The transverse-field Ising model on a pair of 4-rings joined by one bond, at Γ = 1.5

With Pauli matrices on 8 sites, H = C − Γ Σ Xᵢ and C = Σ J ZᵢZⱼ over 9 bonds:
J = 2 on 1–4, 5–8
J = 1 on 1–2, 1–5, 5–6
J = −1 on 2–3, 3–4, 6–7, 7–8
Bound the lowest energy E₀.

Bounds are rounded outwards (lower ones down, upper ones up), and the values g(b) are rounded down before they are summed. Errors come from the printed bounds.

C is least, −11, in 2 configurations, such as {2,3,4,5} down. So −11 − 8×1.5 = −23 ≤ E₀ ≤ −12, the energy with every X = 1. Give each site half of its bonds' energy, of size at most ½Σ|J|. Xᵢ anticommutes with that, so E₀ ≥ −4×√(1.5² + 1²) − 2×√(1.5² + 1.5²) − 2×√(1.5² + 2²) ≥ −16.454.

No off-diagonal element is positive, so E₀ ≥ min Hψ/ψ over configurations, for any ψ > 0 (Barta). Take ψ = r^(C/2) with r = 0.748. If flipping site i raises C by 2bᵢ, then Hψ/ψ = Σ g(bᵢ) with g(b) = −b/2 − 1.5×0.748ᵇ, which is at least −2.47 at b = 4, −2.128 at 3, −1.84 at 2, −1.622 at 1, −1.5 at 0, −1.506 at −1, −1.681 at −2, −2.085 at −3, −2.792 at −4. The worst configuration at each value of C:
C | configurations | down spins of the worst | Hψ/ψ
−11 | 2 | {2,3,4,5} | 2g(4) + 2g(3) + 4g(2) ≥ −16.556
−9 | 2 | {1,5} | 2g(3) + 6g(2) ≥ −15.296
−7 | 12 | {2,4,5} | 2g(4) + g(3) + 2g(2) + g(1) + g(0) + g(−2) ≥ −15.551
−5 | 24 | {2,3,5} | g(4) + g(3) + 3g(2) + 2g(0) + g(−3) ≥ −15.203
−3 | 30 | {2,3,4} | g(3) + 4g(2) + g(0) + g(−1) + g(−4) ≥ −15.286
−1 | 58 | {3,5} | g(4) + g(3) + 2g(2) + 3g(−2) + g(−3) ≥ −15.406
1 | 58 | {1,2,4,5} | g(3) + 3g(2) + 2g(−2) + g(−3) + g(−4) ≥ −15.887
3 | 30 | {} | 2g(2) + 2g(0) + 2g(−1) + 2g(−4) ≥ −15.276
5 | 24 | {1,2,4,5,6} | g(3) + 2g(0) + 3g(−2) + g(−3) + g(−4) ≥ −15.048
7 | 12 | {3} | g(2) + g(0) + g(−1) + 2g(−2) + g(−3) + 2g(−4) ≥ −15.877
9 | 2 | {1,2,4,7} | 6g(−2) + 2g(−3) ≥ −14.256
11 | 2 | {3,7} | 4g(−2) + 2g(−3) + 2g(−4) ≥ −16.478
So Barta's bound is E₀ ≥ −16.556.

The eigenvector certifies −14.92326 ≤ E₀ ≤ −14.92325. It has mean X ≈ 0.70, and weight ≈ 0.31 on the 2 minima of C. Optimized Barta and Rayleigh bounds, with sizes counted after symmetry, and errors from that upper end relative to the 2.92325 that it gains below −12:
  log ψ ∝ C (1 parameter): −16.541 (55%) and −14.717 (7.1%)
  a weight per bond (5 parameters): −16.311 (47%) and −14.741 (6.2%)
  + ZᵢZⱼ at distance 2 (9 parameters): −15.296 (13%) and −14.886 (1.3%)
  + all ZᵢZⱼ (16 parameters): −15.184 (8.9%) and −14.910 (0.45%)
  + any function of each bᵢ (17 parameters): −15.104 (6.2%) and −14.9152 (0.28%)
Minimizing ⟨H⟩ subject only to ⟨O†O⟩ ≥ 0 needs no enumeration. It gives −15.233 (11%; 52 moments) with O spanned by 1 and single Paulis, −15.233 (11%; 92 moments) with bond ZZ too and −14.954 (1.1%; 448 moments) with all bond strings.

The two simple lower bounds at other fields, each retuned:
Γ | anticommutation ≥ | r | Barta ≥ | E₀ ≤
0.25 | −11.20 | 0.453 | −11.28 | −11.09
1 | −13.74 | 0.676 | −13.87 | −12.64
3 | −26.57 | 0.8522 | −26.60 | −25.30
10 | −80.82 | 0.9514 | −80.83 | −80.37